Heat-bath dynamics of a binary source with two bits of memory

A doubly infinite stationary sequence of bits continues with a 1 after 00, 01, 10 and 11 with probabilities 2/3, 2/3, 3/4 and 3/4. At rate 1 each site is redrawn given all the others. Bound the generator's gap Δ in equilibrium.

All bounds are rounded outwards (lower ones down, upper ones up). The percentage width comes from the printed bounds, as does the percentage after “at least”, which is rounded down.

Minus the generator is H = Σhᵢ, with projectors hᵢ = 1 − (conditional average over site i). In each context, with a dot for that site, the odds of 0:1 are
2:3 in 00·00 00·10 01·00 01·10
4:9 in 00·01 00·11 01·01 01·11 10·00 10·10 11·00 11·10
8:27 in 10·01 10·11 11·01 11·11

Path coupling gives Δ ≥ κ if a one-site difference between two copies always heals faster, by κ, than it spreads. It spreads to a neighbour at the difference of that neighbour's two flip rates. The worst contexts, one for each net rate:
context | healing rate | spreading rates at offsets −2,−1,1,2 | net
1000·0001 | 1 | 36/455, 0, 0, 36/455 | 383/455
0000·0001 | 1 | 6/65, 0, 0, 36/455 | 29/35
0000·0000 | 1 | 6/65, 0, 0, 6/65 | 53/65
So Δ ≥ 53/65.

H² is H plus anticommutators, and only nearby ones can be negative. They obey {hᵢ,hⱼ} ≥ −c(hᵢ + hⱼ), with c the largest canonical correlation below 1 between the two sites, given the rest. The leading cases at each distance, one for each nonzero value:
context | joint weights | c²
00·0·00 | [[8,12], [12,27]] | 72²/(20·39·20·39) = 36/4225
00·0·01 | [[16,36], [24,81]] | 432²/(52·105·40·117) = 0.00730
10·0·01 | [[32,72], [72,243]] | 2592²/(104·315·104·315) = 0.00626
So c ≤ 0 and 6/65 at distances 1 and 2: H² ≥ (1 − 2Σc)H gives Δ ≥ 53/65.

The transfer matrix on 00, 01, 10, 11 is [[4,8,0,0], [0,0,4,8], [3,9,0,0], [0,0,3,9]]/12. From (12x − 1)(x − 1)(12x² − 1) = 0 its top eigenvalue is 1, with left vector (9, 24, 24, 64) and right (1, 1, 1, 1). So P(000) = 3/121, P(001) = 6/121, P(010) = 8/121, P(011) = 16/121, P(100) = 6/121, P(101) = 18/121, P(110) = 16/121, P(111) = 48/121.

Upper bounds. A test function Σₓe^(ikx)uₓ gives Δ ≤ f/S, its Dirichlet form over its variance, per site. Below, [w] is 1 where the string w occurs and 0 elsewhere. For u = [0] at k = 0, f sums probability × rate × |change|² over one direction of each move that contributes: 00(1→0)00 1/242 × 2/5 × 1; 00(1→0)01 3/242 × 4/13 × 1; 00(1→0)10 1/121 × 2/5 × 1; 00(1→0)11 3/121 × 4/13 × 1; 10(1→0)00 3/242 × 4/13 × 1; 10(1→0)01 9/242 × 8/35 × 1; 10(1→0)10 3/121 × 4/13 × 1; 10(1→0)11 9/121 × 8/35 × 1; 01(1→0)00 1/121 × 2/5 × 1; 01(1→0)01 3/121 × 4/13 × 1; 01(1→0)10 3/121 × 2/5 × 1; 01(1→0)11 9/121 × 4/13 × 1; 11(1→0)00 3/121 × 4/13 × 1; 11(1→0)01 9/121 × 8/35 × 1; 11(1→0)10 9/121 × 4/13 × 1; 11(1→0)11 27/121 × 8/35 × 1. S is the Fourier sum of the covariances at all distances, and both come from unrounded values. The best few distinct bounds from each length of string, with k the best multiple of π/2 or π/3 for each u:
u | mean | covariance at distance 0, 1, … | k | S | f | Δ ≤
[0] | 3/11 | 24/121, 0, 2/121 | 0 | 312/1331 | 89/455 | 0.835
[01] | 24/121 | 0.159, −576/14641, 150/14641 | π | 0.2677 | 267/1001 | 0.997
[11] | 64/121 | 0.249, 0.117, 260/14641 | 0 | 0.5424 | 356/715 | 0.918
[101] | 18/121 | 0.127, −324/14641, 441/29282 | π | 3654/17303 | 1554/7865 | 407/435
[111] | 48/121 | 0.239, 0.140, 963/14641 | 0 | 0.685 | 54/77 | 1.03
[1111] | 36/121 | 0.209, 0.135, 0.0788, 0.0370 | 0 | 0.729 | 1305/1573 | 1.14
Optimizing u on 3, 4, 5, 7, 9 sites (4, 8, 16, 64, 256 parameters, 0.4 s) gives Δ ≤ 0.83446, 0.83446, 0.834426, 0.834426, 0.834426 at k = 0.

Lower bounds. Let εₘ be the least nonzero level of m consecutive terms with the worst fixed boundary. Terms more than 2 apart commute, so their products are ≥ 0, and ‖h‖ ≤ 1. Squaring the block and adding its translates, as Knabe did, then gives Δ ≥ (mεₘ − 2²)/(m − 2). Gosset and Mozgunov's weights j(m + 1 − j) on the terms give (225/196)(ε₈ − 8/15) at m = 8. A semidefinite program also finds a γ for which H² − γH splits into positive m-term pieces and positive distant products, so Δ ≥ γ.
m | largest matrix | εₘ ≥ | that boundary | Knabe | Gosset–Mozgunov | unknowns in the program | γ | seconds
3 | 8 | 59/65 | 00…00 | none | none | 96 | 0.8333 | 0.05
4 | 16 | 59/65 | 00…00 | none | none | 448 | 0.8333 | 0.1
5 | 32 | 0.8757 | 00…00 | 0.126 | none | 1920 | 0.834343 | 1
6 | 64 | 0.8757 | 00…00 | 0.313 | 0.108 | – | not run | 0.04
7 | 128 | 0.8612 | 00…00 | 0.405 | 0.265 | – | not run | 0.1
8 | 256 | 0.8612 | 00…00 | 0.4816 | 0.376 | – | not run | 0.6

So 0.834343 ≤ Δ ≤ 0.834426, a width of 0.0099% of the upper bound. The level ε₈ exceeds Δ by at least 3.2%.